The first gap of a non-separable two-dimensional optical lattice, without searching the zone

An atom in the infinite continuum has H = −(∂x² + ∂y²) + V, of period 2π in each coordinate, with

V = −0.8 C₁ − C₂ + 0.4 C₃ + 0.2 C₄
C₁ = cos x
C₂ = cos y
C₃ = cos x cos y
C₄ = cos x cos 2y

All quantities are dimensionless, and Eₙ(k) is the nth Bloch level. Bound Δ = min E₂(k) − max E₁(k).

Bounds are rounded outwards (lower ones down, upper ones up). Percentages and bounds on Δ come from the printed numbers.

First compare with separable potentials. For factors in [−1, 1], a product falls short of 1 by at most the sum of their shortfalls, and is at most the mean of their squares. Both bounds are exact at the origin:

−1 + cos x + cos y ≤ C₃ ≤ 1/2 + (1/4) cos 2x + (1/4) cos 2y
−1 + cos x + cos 2y ≤ C₄ ≤ 1/2 + (1/4) cos 2x + (1/4) cos 4y
V ≥ V₋ = −0.6 − 0.2 cos x − 0.6 cos y + 0.2 cos 2y
V ≤ V₊ = 0.3 − 0.8 cos x + 0.15 cos 2x − cos y + 0.1 cos 2y + 0.05 cos 4y

Their bands are sums of one-dimensional bands, whose edges are periodic or antiperiodic levels. Leaving out the constants:

axis | V₋: band 1 starts above | V₋: band 2 starts above | V₊: band 1 ends below
x | −0.020 | 0.344 | −0.193
y | −0.146 | 0.460 | −0.328

So E₁ ≤ 0.3 − 0.193 − 0.328 = −0.221 and, exciting along x, E₂ ≥ −0.6 + 0.344 − 0.146 = −0.402. These bounds overlap, so they don't decide whether there is a gap.

Next put walls at x, y = ±π. Every Bloch state is allowed by free (Neumann) walls, and every state within hard (Dirichlet) walls obeys any Bloch condition. So at all k, E₂ is at least the second free level N₂, and E₁ at most the first hard level D₁. The box's states separate by parity. Term by term V ≥ −(0.8×1 + 1×1 + 0.4×1 + 0.2×1) = −2.4, and subdividing the cell proves V ≥ v = −1.23.

The factor cosⁿ(x/2) vanishes on the walls, and has ⟨−∂x²⟩ = n²/(8n − 4) and ⟨cos hx⟩ = n!²/[(n − h)!(n + h)!]. The product with n = 1 and 2 has kinetic energy 1/4 + 1/3, and ⟨C₁⟩ = 1/2, ⟨C₂⟩ = 2/3, ⟨C₃⟩ = 1/3 and ⟨C₄⟩ = 1/12. So D₁ ≤ −0.333.

N₂ is the least of the second all-even free level and the other parities' lowest ones. To see how one is bounded, take the lowest that is odd only in x.

function | kinetic energy t | mean square
f₁ = sin(x/2) | 0.25 | 1/2
f₂ = sin(x/2) cos y | 1.25 | 1/4
f₃ = sin(3x/2) | 2.25 | 1/2
f₄ = sin(3x/2) cos y | 3.25 | 1/4
f₅ = sin(x/2) cos 2y | 4.25 | 1/4
f₆ = sin(3x/2) cos 2y | 6.25 | 1/4
f₇ = sin(x/2) cos 3y | 9.25 | 1/4
f₈ = sin(3x/2) cos 3y | 11.25 | 1/4

C₁f₁ = −(1/2) f₁ + (1/2) f₃
C₂f₁ = f₂
C₃f₁ = −(1/2) f₂ + (1/2) f₄
C₄f₁ = −(1/2) f₅ + (1/2) f₆
Vf₁ = 0.4 f₁ − 1.2 f₂ − 0.4 f₃ + 0.2 f₄ − 0.1 f₅ + 0.1 f₆
C₁f₂ = −(1/2) f₂ + (1/2) f₄
C₂f₂ = (1/2) f₁ + (1/2) f₅
C₃f₂ = −(1/4) f₁ + (1/4) f₃ − (1/4) f₅ + (1/4) f₆
C₄f₂ = −(1/4) f₂ + (1/4) f₄ − (1/4) f₇ + (1/4) f₈
Vf₂ = −0.6 f₁ + 0.35 f₂ + 0.1 f₃ − 0.35 f₄ − 0.6 f₅ + 0.1 f₆ − 0.05 f₇ + 0.05 f₈

Orthogonal to f₁ and f₂, H ≥ t + v ≥ 2.25 − 1.23 = 1.02. So E = 0.02 is a lower bound if the Schur complement of H − E on f₁ and f₂ is nonnegative. Each other function lowers that by at most the product of its couplings over t + v − E, which leaves 1/2 × [[a, b], [b, c]], with
a = 0.63 − 0.16/1 − 0.02/2 − 0.005/3 − 0.005/5 ≥ 0.457
c = 0.79 − 0.01/1 − 0.06125/2 − 0.18/3 − 0.005/5 − 0.00125/8 − 0.00125/10 ≥ 0.688
|b| = |−0.6 + 0.04/1 + 0.035/2 − 0.03/3 − 0.005/5| ≤ 0.554
As a > 0 and ac ≥ b², this level is at least 0.02. That is above the −0.402 from V₋.

In large bases of sines and cosines, Ritz's method and a Schur complement, with V ≥ −1.23 on the omitted functions, give:

walls | first function | its energy | lowest level | second level
free | 1 | 0 | [−0.519, −0.518] | [0.657, 0.658]
free | sin(y/2) | 0.75 | [0.257, 0.258] | –
free | sin(x/2) | 0.65 | [0.08250, 0.08251] | –
free | sin(x/2) sin(y/2) | 1.5 | [1.170, 1.171] | –
hard | cos(x/2) cos(y/2) | −0.3 | [−0.38317, −0.38316] | –

So N₂ ≥ 0.08250, from the sin(x/2) level, D₁ ≤ −0.38316, and Δ ≥ 0.46566. Conversely, E₂ ≤ 0.08251 at k = (1/2, 0) and E₁ ≥ −0.38317 at (1/2, 1/2), so Δ ≤ 0.46568. Reflected in the walls, a box's states are Bloch states, and here the walls lose nothing within the precision. Smaller bases, with at least one function for each level, fall short of that upper bound on Δ as follows.

kinetic energy up to | free functions | N₂ ≥ | D₁ ≤ | Δ ≥ | relative shortfall | time
1 | 6 | −0.61 | −0.29 | −0.32 | 169% | 36 ms
2.5 | 13 | 0.059 | −0.382 | 0.441 | 5.3% | 0.1 s
5 | 22 | 0.0822 | −0.3824 | 0.4646 | 0.23% | 75 ms
10 | 39 | 0.08249 | −0.38314 | 0.46563 | 0.011% | 64 ms

Moving one pair of walls to 0 and 2π gives N₂ ≥ −0.439 and D₁ ≤ 0.106 for x; N₂ ≥ −0.47 and D₁ ≤ 0.294 for y. Each of these fails to separate the bands.